Heisenberg wheel of seven spins with a staggered mode

With Pauli matrices X, Y, Z, and no cut-off on the quanta, whose energy is the unit,
H = h + a†a + gV(a + a†), g = 0.2,
h = Z₁ + Z₂ + Z₃ + Z₄ + Z₅ + Z₆ + Z₇ + X₁X₂ + Y₁Y₂ + Z₁Z₂ + X₁X₃ + Y₁Y₃ + Z₁Z₃ + X₁X₄ + Y₁Y₄ + Z₁Z₄ + X₁X₅ + Y₁Y₅ + Z₁Z₅ + X₁X₆ + Y₁Y₆ + Z₁Z₆ + X₁X₇ + Y₁Y₇ + Z₁Z₇ + X₂X₃ + Y₂Y₃ + Z₂Z₃ + X₂X₇ + Y₂Y₇ + Z₂Z₇ + X₃X₄ + Y₃Y₄ + Z₃Z₄ + X₄X₅ + Y₄Y₅ + Z₄Z₅ + X₅X₆ + Y₅Y₆ + Z₅Z₆ + X₆X₇ + Y₆Y₇ + Z₆Z₇,
V = Z₁ − Z₂ − Z₃ − Z₄ − Z₅ − Z₆ − Z₇.
Enclose the lowest energy E.

Bounds are rounded outwards (lower ones down, upper ones up). Gaps come from the printed numbers.

h has the lowest level −13.472. With |A|² = A†A, dropping |a + gV|² leaves h − 0.04V² ≥ −13.730, where
V² = 7 − 2(Z₁Z₂ + Z₁Z₃ + Z₁Z₄ + Z₁Z₅ + Z₁Z₆ + Z₁Z₇ − Z₂Z₃ − Z₂Z₄ − Z₂Z₅ − Z₂Z₆ − Z₂Z₇ − Z₃Z₄ − Z₃Z₅ − Z₃Z₆ − Z₃Z₇ − Z₄Z₅ − Z₄Z₆ − Z₄Z₇ − Z₅Z₆ − Z₅Z₇ − Z₆Z₇).
The bound ignores the commutators
C = [h, V] = 4i(X₁Y₂ − Y₁X₂ + X₁Y₃ − Y₁X₃ + X₁Y₄ − Y₁X₄ + X₁Y₅ − Y₁X₅ + X₁Y₆ − Y₁X₆ + X₁Y₇ − Y₁X₇),
D = [V, C] = −16(X₁X₂ + Y₁Y₂ + X₁X₃ + Y₁Y₃ + X₁X₄ + Y₁Y₄ + X₁X₅ + Y₁Y₅ + X₁X₆ + Y₁Y₆ + X₁X₇ + Y₁Y₇),
C†C = 192 − 32(Z₁Z₂ + Z₁Z₃ + Z₁Z₄ + Z₁Z₅ + Z₁Z₆ + Z₁Z₇ − X₂X₃ − Y₂Y₃ − X₂X₄ − Y₂Y₄ − X₂X₅ − Y₂Y₅ − X₂X₆ − Y₂Y₆ − X₂X₇ − Y₂Y₇ − X₃X₄ − Y₃Y₄ − X₃X₅ − Y₃Y₅ − X₃X₆ − Y₃Y₆ − X₃X₇ − Y₃Y₇ − X₄X₅ − Y₄Y₅ − X₄X₆ − Y₄Y₆ − X₄X₇ − Y₄Y₇ − X₅X₆ − Y₅Y₆ − X₅X₇ − Y₅Y₇ − X₆X₇ − Y₆Y₇).

Eigenstates have ⟨[H, Va]⟩ = ⟨(C − V)a − gV²⟩ = 0. Adding cg times this and its adjoint turns the square into |a + g(1 − c)V − gcC|², and leaves h − g²[(1 + c²)V² − c(1 − c)D + c²C†C]. Its lowest level, a lower bound on E for any c, is at least −13.686 at c = 0.03, −13.664 at 0.05, −13.633 at 0.1, −13.639 at 0.15 and −13.679 at 0.2 (near the best of eleven values tried, 60 ms in all). For c = 0.1 the operator is
h − 0.0404V² + 0.0036D − 0.0004C†C.

The adiabatic bound works with the coordinate q = (a + a†)/2 instead. The zero-point energy of an oscillator of frequency κ gives a†a ≥ (1 − κ²)q² − (1 − κ)/2, and what is left can be minimized at each q. The lowest level of h + 0.4qV is concave in q, so it lies above its chords, and its slope is at most 2.8 in size. At q = −1.6, −1.4, …, 1.6 it is at least −14.746, −14.567, −14.394, −14.225, −14.062, −13.905, −13.754, −13.61, −13.473, −13.343, −13.222, −13.108, −13.004, −12.908, −12.821, −12.772, −12.852. With κ = 0.6 the worst piece is −13.434 + 0.785q + 0.64q² − 0.2, at q ≈ −0.613, so E ≥ −13.875. A finer grid gives −13.874 at κ = 0.6, and a coherent state at q = −0.35 gives E ≤ −13.594.

Ritz gives −13.593 with 1 quantum, −13.6111 with 2 and −13.6132042 with 4. From below, E ≥ x if every 128×128 pivot Fₙ = h + n − x − (n + 1)g²VFₙ₊₁⁻¹V is positive, where a completed square shows Fₙ ≥ n/2 for large n. With that and Ritz at 19 quanta, E is in [−13.6132133, −13.6132132] (0.4 s). Relative to the shift from h's level (≈ 0.141) the gaps are 83% (square), 14% (commutator) and 185% (adiabatic).

uncertified means | h | V² | D | C†C
lowest level at c = 0 | −13.47 | 6.52 | 41.87 | 128.00
at c = 0.1 | −13.46 | 6.60 | 41.49 | 128.00
Ritz state, with ⟨a†a⟩ ≈ 0.13 | −13.45 | 6.63 | 41.05 | 128.00

As g varies, with the lower bounds on the left:
g | square | commutator (c) | adiabatic (κ) | E | coherent state
0.05 | −13.488 | −13.482 (0.1) | −13.560 (0.92) | [−13.481, −13.480] | −13.479
0.1 | −13.536 | −13.511 (0.1) | −13.654 (0.82) | [−13.506, −13.505] | −13.500
0.15 | −13.616 | −13.561 (0.1) | −13.759 (0.7) | [−13.550, −13.549] | −13.537
0.2 | −13.730 | −13.633 (0.1) | −13.874 (0.6) | [−13.614, −13.613] | −13.594
0.3 | −14.061 | −13.857 (0.1) | −14.158 (0.4) | [−13.819, −13.818] | −13.782
0.4 | −14.542 | −14.304 (0.05) | −14.680 (0.05) | [−14.209, −14.208] | −14.194